Squares of differential operators for a position-dependent mass

(a) On the line, with p = −i d/dx, let H = px²p + p² + 3x⁴ + x. Enclose E₀, the infimum of ⟨H⟩.
(b) As in (a), with H = 2px²p + p² + 3x⁴ + x.
(c) As in (a), with H = 4px²p + p² + 3x⁴ + x.

Bounds are rounded outwards (lower ones down, upper ones up). Gaps and percentages come from the rounded numbers as printed.

(a) H is real, so take ψ real. Products are reduced by parts: ∫fψψ′ = −½∫f′ψ².

The squares
  3‖x²ψ − (1/12)ψ′ − (7/18)ψ‖² = ⟨(1/48)p² + 3x⁴ − (7/3)x² + (1/2)x + 49/108⟩
  ‖xψ′‖² = ⟨px²p⟩
  (47/48)‖ψ′ + (72/47)xψ + (22/141)ψ‖² = ⟨(47/48)p² + (108/47)x² + (22/47)x − 7493/5076⟩
  (5/141)‖xψ + (9/20)ψ‖² = ⟨(5/141)x² + (3/94)x + 27/3760⟩
add up to ⟨H − 731/720⟩, so E₀ ≥ 731/720 > 1.015.

Mixing xψ′ into the squares does better:
  3‖x²ψ + (1/2)xψ′ + (1/12)ψ‖² = ⟨(3/4)px²p + 3x⁴ − 4x² − 5/48⟩
  (1/4)‖xψ′ + (1/2)ψ‖² = ⟨(1/4)px²p − 1/16⟩
  ‖ψ′ + 2xψ + (1/4)ψ‖² = ⟨p² + 4x² + x − 31/16⟩
These add up to ⟨H − 101/48⟩, so E₀ ≥ 101/48 > 2.104.

The state e^(−(x + 1/8)²) has ⟨px²p⟩ = 49/64, ⟨p²⟩ = 1, ⟨x⁴⟩ = 865/4096 and ⟨x⟩ = −1/8, so E₀ ≤ 49/64 + 1 + 2595/4096 − 1/8 = 9315/4096 < 2.275.

So 2.104 ≤ E₀ ≤ 2.275, a gap of 8.2% of the height above the least value of H's Weyl symbol (2.09). Numerically (uncertified) E₀ ≈ 2.2585. On the same scale the lower bounds 1.015 and 2.104 miss it by 59% and 7.4%, and the upper by 0.79%.

(b) The squares
  3‖x²ψ − (1/12)ψ′ − (7/18)ψ‖² = ⟨(1/48)p² + 3x⁴ − (7/3)x² + (1/2)x + 49/108⟩
  2‖xψ′‖² = ⟨2px²p⟩
  (47/48)‖ψ′ + (72/47)xψ + (22/141)ψ‖² = ⟨(47/48)p² + (108/47)x² + (22/47)x − 7493/5076⟩
  (5/141)‖xψ + (9/20)ψ‖² = ⟨(5/141)x² + (3/94)x + 27/3760⟩
add up to ⟨H − 731/720⟩, so E₀ ≥ 731/720 > 1.01.

Mixing xψ′ into the squares does better:
  3‖x²ψ + (7/9)xψ′ + (1/6)ψ‖² = ⟨(49/27)px²p + 3x⁴ − 6x² − 11/36⟩
  (5/27)‖xψ′ − (9/10)xψ + (3/5)ψ‖² = ⟨(5/27)px²p + (3/20)x² + (2/15)x − 2/45⟩
  ‖ψ′ + (7/3)xψ + (1/6)ψ‖² = ⟨p² + (49/9)x² + (7/9)x − 83/36⟩
  (73/180)‖xψ + (8/73)ψ‖² = ⟨(73/180)x² + (4/45)x + 16/3285⟩
These add up to ⟨H − 387/146⟩, so E₀ ≥ 387/146 > 2.65.

The state e^(−x²) has ⟨px²p⟩ = 3/4, ⟨p²⟩ = 1, ⟨x⁴⟩ = 3/16 and ⟨x⟩ = 0, so E₀ ≤ 3/2 + 1 + 9/16 = 49/16 < 3.07.

So 2.65 ≤ E₀ ≤ 3.07, a gap of 18% of the height above the least value of H's Weyl symbol (2.29). Numerically (uncertified) E₀ ≈ 2.959. On the same scale the lower bounds 1.01 and 2.65 miss it by 85% and 13%, and the upper by 4.8%.

(c) The squares
  3‖x²ψ − (1/12)ψ′ − (7/18)ψ‖² = ⟨(1/48)p² + 3x⁴ − (7/3)x² + (1/2)x + 49/108⟩
  4‖xψ′‖² = ⟨4px²p⟩
  (47/48)‖ψ′ + (72/47)xψ + (22/141)ψ‖² = ⟨(47/48)p² + (108/47)x² + (22/47)x − 7493/5076⟩
  (5/141)‖xψ + (9/20)ψ‖² = ⟨(5/141)x² + (3/94)x + 27/3760⟩
add up to ⟨H − 731/720⟩, so E₀ ≥ 731/720 > 1.01.

Mixing xψ′ into the squares does better:
  3‖x²ψ + (17/15)xψ′ + (1/30)ψ′ + (11/30)ψ‖² = ⟨(289/75)px²p + (17/75)pxp + (1/300)p² + 3x⁴ − 8x² − (1/5)x − 253/300⟩
  (11/75)‖xψ′ − (17/22)ψ′ − (15/11)xψ + (4/11)ψ‖² = ⟨(11/75)px²p − (17/75)pxp + (289/3300)p² + (3/11)x² + (14/55)x − 311/1650⟩
  (10/11)‖ψ′ + (291/100)xψ + (17/100)ψ‖² = ⟨(10/11)p² + (84681/11000)x² + (4947/5500)x − 28811/11000⟩
  (29/1000)‖xψ + (23/29)ψ‖² = ⟨(29/1000)x² + (23/500)x + 529/29000⟩
These add up to ⟨H − 2107/580⟩, so E₀ ≥ 2107/580 > 3.63.

The state e^(−x²) has ⟨px²p⟩ = 3/4, ⟨p²⟩ = 1, ⟨x⁴⟩ = 3/16 and ⟨x⟩ = 0, so E₀ ≤ 3 + 1 + 9/16 = 73/16 < 4.57.

So 3.63 ≤ E₀ ≤ 4.57, a gap of 37% of the height above the least value of H's Weyl symbol (2.56). Numerically (uncertified) E₀ ≈ 4.235. On the same scale the lower bounds 1.01 and 3.63 miss it by 126% and 24%, and the upper by 13%.